Boundary terms in a cluster bound for the pair-hopping model on the dice lattice at n = 1

Spin-½ electrons move on an infinite two-dimensional lattice with sites A, B and C in each cell. Each cell's bonds, with the far end's cell offset in brackets, are A–B, B–A(1,0), C–A(1,0), B–A(0,1), C–A(0,1), C–A(1,1). Coordination numbers are 6 for A, and 3 for B and C.

  H = Σ_bonds [−t T_ij − W P_ij],

with T_ij = Σ_σ (c†_iσ c_jσ + h.c.) and P_ij = c†_i↑ c†_i↓ c_j↓ c_j↑ + h.c. Here t = 1 and W = −2. There is n = 1 electron per site, and e is the ground-state energy per site.

Take the cluster B00 C00 A01 B01 A10, with sites numbered 1 to 5 in that order. Sites are named by position, so B10 is site B of cell (1,0). Which equalities between the means of equivalent operators raise its lower bound on e most, starting from equal weights?

Bounds are rounded outwards (lower ones down, upper ones up). Gaps and percentages come from the printed numbers.

Averaging a ground state over the lattice's symmetries keeps its energy and gives equivalent terms equal means. The equivalent sites are B ~ C. So if a cluster operator h has the same total coefficient, for each type of term, as one cell of H, then 3e = ⟨h⟩, which is at least the lowest level λ of h over all sectors of particle number and Sᶻ. Particle–hole symmetry makes a chemical potential unnecessary. A cluster's means refer to the lowest state of h, or to a mixture if there are several. The cluster has the bonds 13 15 23 25 34. Equal weights give
  h = −1.2(T_13 + T_15 + T_23 + T_25 + T_34) + 2.4(P_13 + P_15 + P_23 + P_25 + P_34),
and e ≥ −2.6321. The largest sector has 100 states. Some of the means that should agree are (uncertified)
  T_13 0.158, T_15 0.112, T_23 0.158, T_25 0.112, T_34 0.218;
  P_13 −0.520, P_15 −0.651, P_23 −0.520, P_25 −0.651, P_34 −0.569.

Upper bounds come from trial states. Uncorrelated sites, filled at random, have energy 0. A Hartree–Fock state with no appreciable local spins and about equal densities on equivalent sites gives e ≤ −1.2104. Separate strips holding 5/6 of the bonds, in matrix-product states of bond dimension 120, give e ≤ −1.8626. A gap is the distance from a lower bound to −1.8626, relative to the energy 1.8626 gained over the uncorrelated sites.

If operators F and G are equivalent in the lattice, a multiple of F − G may be added to h, and the best one forces ⟨F⟩ = ⟨G⟩. We write q_i = n_i − 1, X_ij = Σ_σ (c†_iσ c_jσ + h.c.)(n_i,−σ − ½), Y_ij = Σ_σ (c†_iσ c_jσ + h.c.)(n_i,−σ − n_j,−σ)² and R_kij = c†_k↑ c†_k↓ (c_i↓ c_j↑ + c_j↓ c_i↑) + h.c. For the five types of operator whose means disagree most, among simple ones on up to three orbitals, imposing just the most violated relation gives
  q_1 q_3 − q_1 q_5, with mean 0.154: e ≥ −2.6249;
  q_3 T_24 − q_3 T_12, with mean 0.150: e ≥ −2.6284;
  P_13 − P_15, with mean 0.131: e ≥ −2.6235;
  R_324 − R_312, with mean 0.111: e ≥ −2.6288;
  T_34 − T_15, with mean 0.106: e ≥ −2.6279.
Each step below makes such trials and keeps the best, reoptimizing all coefficients. An arrow is a translation, and ~ another symmetry.
step | F | G | their sites | ⟨F⟩, ⟨G⟩ before | both after | lower bound | its rise as a share of the starting gap
1 | P_13 | P_15 | B00 A01 ~ B00 A10 | −0.520, −0.651 | −0.586 | −2.6235 | 1.1%
2 | q_2 q_3 | q_2 q_5 | C00 A01 ~ C00 A10 | −0.301, −0.568 | −0.404 | −2.5804 | 5.6%
3 | P_34 | P_25 | A01 B01 ~ C00 A10 | −0.491, −0.632 | −0.532 | −2.5691 | 1.5%
4 | T_25 | T_13 | C00 A10 ~ B00 A01 | 0.243, 0.150 | 0.105 | −2.5651 | 0.5%
5 | P_23 | P_13 | C00 A01 ~ B00 A01 | −0.557, −0.599 | −0.567 | −2.5636 | 0.2%
6 | q_3² q_4² | q_1² q_5² | A01 B01 ~ B00 A10 | 0.941, 0.881 | 0.956 | −2.5579 | 0.7%
7 | Y_34 | Y_25 | A01 B01 ~ C00 A10 | 0.078, 0.050 | 0.062 | −2.5565 | 0.2%
8 | X_42 | X_21 | B01 C00 ~ C00 B00 | −0.017, −0.027 | −0.022 | −2.5555 | 0.1%
9 | q_1 q_5 | q_3 q_4 | B00 A10 ~ A01 B01 | −0.347, −0.372 | −0.362 | −2.5551 | 0.1%
10 | q_4² T_23 | q_1² T_25 | B01 C00 A01 ~ B00 C00 A10 | 0.086, 0.075 | 0.079 | −2.5548 | 0.04%

At step 6 the largest mismatch, 0.082 between q_5 T_12 and q_3 T_12, would have gained 0.0005, against 0.0057 for the one kept. Steps 2, 6, 7, 8, 9 and 10 bring in operators that h did not contain. Rounded to three decimals, the final certificate adds to h
  1.618(P_13 − P_15) + 0.411(q_2 q_3 − q_2 q_5) + 0.799(P_34 − P_25) + 0.358(T_25 − T_13) + 0.579(P_23 − P_13) + 0.67(q_3² q_4² − q_1² q_5²) + 0.225(Y_34 − Y_25) + 0.691(X_42 − X_21) + 0.077(q_1 q_5 − q_3 q_4) + 0.147(q_4² T_23 − q_1² T_25).
With 0, 1, 2, … electrons the lowest levels are about 0.00, −2.94, −6.32, −6.88, −7.664, −7.664, −7.664, −6.88, −6.32, −2.94, 0.00. The proved minimum gives e ≥ −7.6645/3 ≥ −2.5549. A separate certificate, not shown, has less rounded coefficients, and its own minimum over all particle numbers gives −2.5548.

Optimizing the weights of H's terms imposes 8 relations and gives −2.5602. Whole families, with S_i the spin at i and S_ij = ½ c†_i σ c_j + h.c. (σ being the Pauli matrices), add to that:
family | more relations | lower bound | share of that gap closed
+ q_i² | 3 | −2.5553 | 0.7%
+ q_i² q_j² | 5 | −2.5559 | 0.6%
+ X_ij | 5 | −2.5563 | 0.6%
+ Y_ij | 4 | −2.5574 | 0.4%
+ q_k² S_i·S_j | 13 | −2.5590 | 0.2%
+ q_k² T_ij | 9 | −2.5593 | 0.1%
+ S_i·S_j | 5 | −2.5596 | 0.1%
+ R_kij | 4 | −2.5598 | 0.1%
+ the families on up to two orbitals together | 28 | −2.5464 | 2.0%
+ the families on up to three orbitals together | 62 | −2.5440 | 2.3%
The single families' largest mismatches at the optimized weights are q_3² 0.961 against q_5² 0.928; q_3² q_4² 0.947 against q_1² q_5² 0.896; X_35 −0.028 against X_53 −0.044; Y_34 0.078 against Y_15 0.034; q_1² S_2·S_5 −0.005 against q_2² S_3·S_4 −0.008; q_5² T_13 0.103 against q_3² T_25 0.098; S_1·S_5 −0.005 against S_3·S_4 −0.008; R_324 0.088 against R_512 0.056.
The families q_i q_j, S_k·S_ij, q_k T_ij and P_ij, with 14 relations in all, gain next to nothing alone and have no row. The last row took 5 s from a warm start, and the ten chosen relations reach 88% of its gain over their starting point.

The gap 0.6814 of the best bound splits among the terms of H by the difference of their uncertified means:
term | coefficient per site | mean in the bound | in the best trial state | part of the gap
T_ij | −2 | 0.1216 | 0.0145 | 0.214
P_ij | 4 | −0.5752 | −0.4584 | 0.467

Result: −2.5440 ≤ e ≤ −1.8626, a gap of 37%. The lower bound comes from adding the families on up to three orbitals together, by a separate certificate that is not shown. The best mean-field energy found, −1.2104, is too high by 0.6522 to 1.3336.